Bazley against Temple for masses 1.2, 1 and 200 and charges −3/4, −1 and 6

In the 3D continuum (ħ = 1), three particles with masses 1.2, 1 and 200 and charges −3/4, −1 and 6 have
H = 5p₁²/12 + p₂²/2 + p₃²/400 + 3/(4r₁₂) − 9/(2r₁₃) − 6/r₂₃.
E is the bottom of the spectrum at zero total momentum.

Final and intermediate bounds are rounded outwards (lower ones down, upper ones up), with the masses around a fixed centre rounded up. Gaps come from the printed bounds.

1. Bazley's projection. Dropping p₃²/400 leaves the masses 1.2 and 1 around a fixed centre. Without 3/(4r₁₂) the ground state is exp(−5.4r₁₃ − 6r₂₃), at −12.15 − 18 = −30.15, and the next level is 9.1125 higher. That alone gives E ≥ −30.15. The bare ground state has ⟨r₁₂⟩ = 3/10.8 + 3/12 − (3·5.4² + 7·5.4·6 + 3·6²)/(2·11.4³) ≤ 0.3853, so by Cauchy–Schwarz 3/(4r₁₂) is at least (3/4)/0.3853 times its projector. That lifts this one state and leaves the next level where it is.
E ≥ −30.15 + min((3/4)/0.3853, 9.1125) ≥ −28.204. It also shows that H's second level is at least −21.038.

2. Unscreened exponents. For ψ = exp(−5.37r₁₃ − 5.97r₂₃),
Hψ/ψ = −29.9970195 + 0.00185/r₁₃ − 0.00015/r₂₃ + 3/(4r₁₂) − 0.1602945·cos θ, with θ the angle at 3.
1/r₁₃ has mean and standard deviation 5.37, and 1/r₂₃ has 5.97; cos θ has mean 0 and variance 1/3. These are independent. Particle 2's cloud has the potential 1/r − (5.97 + 1/r)e^(−11.94r), and ⟨1/r₁₂²⟩ = ∫k dk/((1 + k²/115.3476)(1 + k²/142.5636))².
⟨1/r₁₂⟩ = 5.37·5.97·(5.37² + 3·5.37·5.97 + 5.97²)/11.34³ ≈ 3.531851
⟨1/r₁₂²⟩ = 2·32.0589²·64.4778/6.804² − 8·32.0589⁴·ln(5.97/5.37)/6.804³ ≈ 21.30083, so Var(1/r₁₂) ≈ 8.8269
⟨1/(r₁₂r₁₃)⟩ = 5.37²·5.97·17.31/11.34² ≈ 23.17362, so their covariance is about 4.2076
⟨1/(r₁₂r₂₃)⟩ = 5.97²·5.37·16.71/11.34² ≈ 24.86986, so their covariance is about 3.7847
⟨cos θ/r₁₂⟩ = 32.0589²/11.34³ ≈ 0.70479
H's mean is −29.9970195 + 0.00185·5.37 − 0.00015·5.97 + (3/4)·3.531851, between −27.340 and −27.339, so E ≤ −27.339. Its variance, about (0.00185·5.37)² + (0.00015·5.97)² + 0.1602945²/3 + (9/16)·8.8269 + 0.002775·4.2076 − 0.000225·3.7847 − 0.24044175·0.70479, is at most 4.816.
Temple's inequality, mean − variance/(second level − mean), gives E ≥ −27.340 − 4.816/(27.339 − 21.038) ≥ −28.105.

3. Screened exponents. For ψ = exp(−5r₁₃ − 5.8r₂₃),
Hψ/ψ = −410749/15000 − 37/(120r₁₃) − 0.171/r₂₃ + 3/(4r₁₂) − 0.145·cos θ.
1/r₁₃ has mean and standard deviation 5, and 1/r₂₃ has 5.8.
⟨1/r₁₂⟩ = 5·5.8·(5² + 3·5·5.8 + 5.8²)/10.8³ ≈ 3.352798
⟨1/r₁₂²⟩ = 2·29²·58.64/8.64² − 8·29⁴·ln(5.8/5)/8.64³ ≈ 19.20614, so Var(1/r₁₂) ≈ 7.9649
⟨1/(r₁₂r₁₃)⟩ = 5²·5.8·16.6/10.8² ≈ 20.63615, so their covariance is about 3.8722
⟨1/(r₁₂r₂₃)⟩ = 5.8²·5·15.8/10.8² ≈ 22.78429, so their covariance is about 3.3381
⟨cos θ/r₁₂⟩ = 29²/10.8³ ≈ 0.66761
H's mean is −410749/15000 − (37/120)·5 − 0.171·5.8 + (3/4)·3.352798, between −27.403 and −27.402, so E ≤ −27.402. Its variance, about ((37/120)·5)² + (0.171·5.8)² + 0.145²/3 + (9/16)·7.9649 − 0.4625·3.8722 − 0.2565·3.3381 − 0.2175·0.66761, is at most 5.056.
Temple's inequality gives E ≥ −27.403 − 5.056/(27.402 − 21.038) ≥ −28.198.

4. Retuned exponents, aimed at Temple's bound. For ψ = exp(−5.24r₁₃ − 5.9r₂₃),
Hψ/ψ = −87004007/3000000 − 1607/(15000r₁₃) − 0.0705/r₂₃ + 3/(4r₁₂) − 0.15458·cos θ.
1/r₁₃ has mean and standard deviation 5.24, and 1/r₂₃ has 5.9.
⟨1/r₁₂⟩ = 5.24·5.9·(5.24² + 3·5.24·5.9 + 5.9²)/11.14³ ≈ 3.466595
⟨1/r₁₂²⟩ = 2·30.916²·62.2676/7.3524² − 8·30.916⁴·ln(5.9/5.24)/7.3524³ ≈ 20.52390, so Var(1/r₁₂) ≈ 8.5066
⟨1/(r₁₂r₁₃)⟩ = 5.24²·5.9·17.04/11.14² ≈ 22.24405, so their covariance is about 4.0791
⟨1/(r₁₂r₂₃)⟩ = 5.9²·5.24·16.38/11.14² ≈ 24.07569, so their covariance is about 3.6228
⟨cos θ/r₁₂⟩ = 30.916²/11.14³ ≈ 0.69137
H's mean is −87004007/3000000 − (1607/15000)·5.24 − 0.0705·5.9 + (3/4)·3.466595, between −27.379 and −27.378, so E ≤ −27.378. Its variance, about ((1607/15000)·5.24)² + (0.0705·5.9)² + 0.15458²/3 + (9/16)·8.5066 − 0.1607·4.0791 − 0.10575·3.6228 − 0.23187·0.69137, is at most 4.083.
Temple's inequality gives E ≥ −27.379 − 4.083/(27.378 − 21.038) ≥ −28.024.

Result: −28.024 ≤ E ≤ −27.402. Relative to the trial state's total binding, 27.402, the gaps are 10.0% (no repulsion), 2.9% (Bazley), 2.6% (Temple, unscreened exponents), 2.9% (Temple, screened exponents) and 2.3% (Temple, retuned exponents). A large basis gives −27.436 (uncertified), 0.588 above the lower bound and 0.034 below the upper. By Eckart's inequality, the ground state's weight in exp(−5r₁₃ − 5.8r₂₃) is at least (27.402 − 21.038)/(28.024 − 21.038) ≥ 0.910.

Second case. Three particles with masses 1.2, 1 and 200 and charges −3/2, −1 and 6 have
H = 5p₁²/12 + p₂²/2 + p₃²/400 + 3/(2r₁₂) − 9/r₁₃ − 6/r₂₃.

1. Bazley's projection. Since p₃² = (p₁ + p₂)² = p₁²/2 − p₂² + 2((1/2)p₁ + p₂)², the kinetic energy is at least that of masses 1.20 and 1.01 around a fixed centre. Without 3/(2r₁₂) the ground state is exp(−10.8r₁₃ − 6.06r₂₃), at −48.6 − 18.18 = −66.78, and the next level is 13.635 higher. That alone gives E ≥ −66.78. The bare ground state has ⟨r₁₂⟩ = 3/21.6 + 3/12.12 − (3·10.8² + 7·10.8·6.06 + 3·6.06²)/(2·16.86³) ≤ 0.2907, so by Cauchy–Schwarz 3/(2r₁₂) is at least (3/2)/0.2907 times its projector.
E ≥ −66.78 + min((3/2)/0.2907, 13.635) ≥ −61.621. It also shows that H's second level is at least −53.145.

2. Unscreened exponents. For ψ = exp(−10.7r₁₃ − 5.97r₂₃),
Hψ/ψ = −790799327/12000000 − 179/(6000r₁₃) − 0.00015/r₂₃ + 3/(2r₁₂) − 0.319395·cos θ, with θ the angle at 3.
1/r₁₃ has mean and standard deviation 10.7, and 1/r₂₃ has 5.97; cos θ has mean 0 and variance 1/3. These are independent. Particle 2's cloud has the potential 1/r − (5.97 + 1/r)e^(−11.94r), and ⟨1/r₁₂²⟩ = ∫k dk/((1 + k²/457.96)(1 + k²/142.5636))².
⟨1/r₁₂⟩ = 10.7·5.97·(10.7² + 3·10.7·5.97 + 5.97²)/16.67³ ≈ 4.712839
⟨1/r₁₂²⟩ = 2·63.879²·150.1309/78.8491² − 8·63.879⁴·ln(10.7/5.97)/78.8491³ ≈ 38.51942, so Var(1/r₁₂) ≈ 16.309
⟨1/(r₁₂r₁₃)⟩ = 10.7²·5.97·22.64/16.67² ≈ 55.68614, so their covariance is about 5.2588
⟨1/(r₁₂r₂₃)⟩ = 5.97²·10.7·27.37/16.67² ≈ 37.56090, so their covariance is about 9.4253
⟨cos θ/r₁₂⟩ = 63.879²/16.67³ ≈ 0.88087
H's mean is −790799327/12000000 − (179/6000)·10.7 − 0.00015·5.97 + (3/2)·4.712839, between −59.151 and −59.150, so E ≤ −59.150. Its variance, about ((179/6000)·10.7)² + (0.00015·5.97)² + 0.319395²/3 + (9/4)·16.309 − 0.0895·5.2588 − 0.00045·9.4253 − 0.958185·0.88087, is at most 35.52.
Temple's inequality, mean − variance/(second level − mean), gives E ≥ −59.151 − 35.52/(59.150 − 53.145) ≥ −65.067.

3. Screened exponents. For ψ = exp(−10.6r₁₃ − 5r₂₃),
Hψ/ψ = −894901/15000 − 341/(3000r₁₃) − 0.975/r₂₃ + 3/(2r₁₂) − 0.265·cos θ.
1/r₁₃ has mean and standard deviation 10.6, and 1/r₂₃ has 5.
⟨1/r₁₂⟩ = 10.6·5·(10.6² + 3·10.6·5 + 5²)/15.6³ ≈ 4.137344
⟨1/r₁₂²⟩ = 2·53²·137.36/87.36² − 8·53⁴·ln(10.6/5)/87.36³ ≈ 29.97164, so Var(1/r₁₂) ≈ 12.854
⟨1/(r₁₂r₁₃)⟩ = 10.6²·5·20.6/15.6² ≈ 47.55539, so their covariance is about 3.6995
⟨1/(r₁₂r₂₃)⟩ = 5²·10.6·26.2/15.6² ≈ 28.52975, so their covariance is about 7.8430
⟨cos θ/r₁₂⟩ = 53²/15.6³ ≈ 0.73991
H's mean is −894901/15000 − (341/3000)·10.6 − 0.975·5 + (3/2)·4.137344, between −59.534 and −59.533, so E ≤ −59.533. Its variance, about ((341/3000)·10.6)² + (0.975·5)² + 0.265²/3 + (9/4)·12.854 − 0.341·3.6995 − 2.925·7.8430 − 0.795·0.73991, is at most 29.38.
Temple's inequality gives E ≥ −59.534 − 29.38/(59.533 − 53.145) ≥ −64.134.

4. Retuned exponents, aimed at Temple's bound. For ψ = exp(−10.66r₁₃ − 5.4r₂₃),
Hψ/ψ = −186855467/3000000 − 1901/(30000r₁₃) − 0.573/r₂₃ + 3/(2r₁₂) − 0.28782·cos θ.
1/r₁₃ has mean and standard deviation 10.66, and 1/r₂₃ has 5.4.
⟨1/r₁₂⟩ = 10.66·5.4·(10.66² + 3·10.66·5.4 + 5.4²)/16.06³ ≈ 4.38426
⟨1/r₁₂²⟩ = 2·57.564²·142.7956/84.4756² − 8·57.564⁴·ln(10.66/5.4)/84.4756³ ≈ 33.5127, so Var(1/r₁₂) ≈ 14.291
⟨1/(r₁₂r₁₃)⟩ = 10.66²·5.4·21.46/16.06² ≈ 51.0560, so their covariance is about 4.3198
⟨1/(r₁₂r₂₃)⟩ = 5.4²·10.66·26.72/16.06² ≈ 32.2025, so their covariance is about 8.5275
⟨cos θ/r₁₂⟩ = 57.564²/16.06³ ≈ 0.79995
H's mean is −186855467/3000000 − (1901/30000)·10.66 − 0.573·5.4 + (3/2)·4.38426, between −59.479 and −59.478, so E ≤ −59.478. Its variance, about ((1901/30000)·10.66)² + (0.573·5.4)² + 0.28782²/3 + (9/4)·14.291 − 0.1901·4.3198 − 1.719·8.5275 − 0.86346·0.79995, is at most 26.05.
Temple's inequality gives E ≥ −59.479 − 26.05/(59.478 − 53.145) ≥ −63.593.

Result: −61.621 ≤ E ≤ −59.533. Relative to the trial state's total binding, 59.533, the gaps are 12.2% (no repulsion), 3.5% (Bazley), 9.3% (Temple, unscreened exponents), 7.7% (Temple, screened exponents) and 6.8% (Temple, retuned exponents). A large basis gives −59.631 (uncertified). By Eckart's inequality, the ground state's weight in exp(−10.6r₁₃ − 5r₂₃) is at least (59.533 − 53.145)/(61.621 − 53.145) ≥ 0.75.